Lower bounds from spin-reflection positivity for an open chain of 10 sites in the attractive Hubbard model

The 10 sites have one orbital each, and the nine bonds are 1–2–…–10. The Hamiltonian is H = −t Σ hᵢⱼ + U Σ nᵢ↑nᵢ↓, where hᵢⱼ = Σσ (c†ᵢσ cⱼσ + h.c.) hops along a bond. Here t = 1 and U = −3, so energies are in units of t.

E(N) is the lowest energy of this finite lattice model with N electrons. We certify E(8) and its even neighbours.

Bounds are rounded outwards (lower ones down, upper ones up), unless marked ≈. Differences and percentages come from the printed numbers, and errors marked < are rounded up.

Every multiplet of 8 electrons has a state with four of each spin. Its amplitudes form a 210×210 matrix W, indexed by the up and down occupations a and b. H acts as L(W) = TW + WT + D∘W, where T is the one-body operator for four spinless fermions, ∘ multiplies entries and D(a, b) = −3a·b. So D is minus a Gram matrix.

Replacing a Hermitian W by |W| can't raise that term and changes no other, so some lowest state has W₀ ⪰ 0 (Lieb). If W ≻ 0 and L(W) ⪰ eW, then E(8) tr(W₀W) = tr(W₀L(W)) ≥ e tr(W₀W). This matrix form of Barta's bound needs only 210×210 factorizations for 44,100 amplitudes. The one-electron levels are ±1.9190, ±1.6825, ±1.3097, ±0.8308 and ±0.2846. W = 1 has L(W) = 2T − 12, so the lowest four give e ≈ 2×(−5.7420) − 12 = −23.4840. The best determinant found gives −17.02675 and a converged Lanczos vector −18.15175. Errors below are measured from the latter, as shares of the correlation energy between the two, 1.12500.

The matrix exp(−βT) is a number-projected BCS state, and multiplying its entries by exp(−gD), a Gutzwiller factor, keeps it positive. With tr W² = 1 and δ = 10⁻⁷ added to the diagonal, the largest e and the Rayleigh quotient bracket E(8) (a dash is below −100):

β | g = 0 | g = 0.05 | g = 0.1 | g = 0.2 | g = 0.3
0.3 | [−20.0, −16.1] | [−20.3, −15.7] | [−20.7, −15.4] | [−21.2, −14.7] | [−21.7, −14.1]
0.5 | [−19.9, −17.18] | [−19.14, −17.0] | [−19.5, −16.7] | [−20.2, −15.9] | [−20.9, −15.2]
0.7 | [−40, −17.45] | [−22.4, −17.52] | [−18.83, −17.42] | [−19.6, −16.8] | [−20.3, −16.0]
1.5 | [–, −16.9] | [−57, −17.50] | [−30, −17.85] | [−18.97, −17.97] | [−19.3, −17.48]
3 | [–, −16.5] | [−73, −17.17] | [−41, −17.62] | [−27.6, −17.98] | [−24.1, −17.70]
10 | [–, −16.3] | [–, −17.0] | [−64, −17.49] | [−42, −17.88] | [−34, −17.65]

The best lower bound here, at β = 0.7 and g = 0.1, errs by 60%, and the best upper bound, at β = 3 and g = 0.2, by 15%. The latter state's own lower bound is worse than that of W = 1. Lanczos vectors grown from W = 1 needn't be positive, so δ is tuned for their lower bounds.

steps | least eigenvalue of W | δ | E(8) ≥ | error | E(8) ≤ | error
4 | −0.03 | 0.1 | −19.80 | 147% | −17.193 | 85%
8 | −0.01 | 0.1 | −19.32 | 104% | −18.041 | 9.8%
12 | −0.004 | 0.03 | −20.08 | 171% | −18.137 | 1.3%
16 | −8×10⁻⁴ | 0.003 | −18.76 | 54% | −18.15089 | 0.076%
24 | −9×10⁻⁷ | 10⁻⁴ | −18.245 | 8.3% | −18.15175 | <0.0009%

After 73 Lanczos steps, W's eigenvalues begin 0.805, 0.294, 0.211, 0.199 and 0.197. With δ = 10⁻⁹ it proves −18.15176 ≤ E(8) ≤ −18.15175, in 0.1 s. Other sectors go the same way.

N | size of W | free electrons | E(N) ≥ | E(N) ≤ | E(N) − E(N − 2)
2 | 10 | −3.8380 | −4.9553 | −4.9552 | –
4 | 45 | −7.2030 | −9.7434 | −9.7433 | [−4.7882, −4.7880]
6 | 120 | −9.8224 | −14.1991 | −14.1990 | [−4.4558, −4.4556]
8 | 210 | −11.4840 | −18.1518 | −18.1517 | [−3.9528, −3.9526]
10 | 252 | −12.0532 | −21.4671 | −21.4670 | [−3.3154, −3.3152]
12 | 210 | −11.4840 | −24.1518 | −24.1517 | [−2.6848, −2.6846]

So at N = 8 the next pair costs 0.6372 to 0.6376 more than the last, against 1.0924 for free electrons.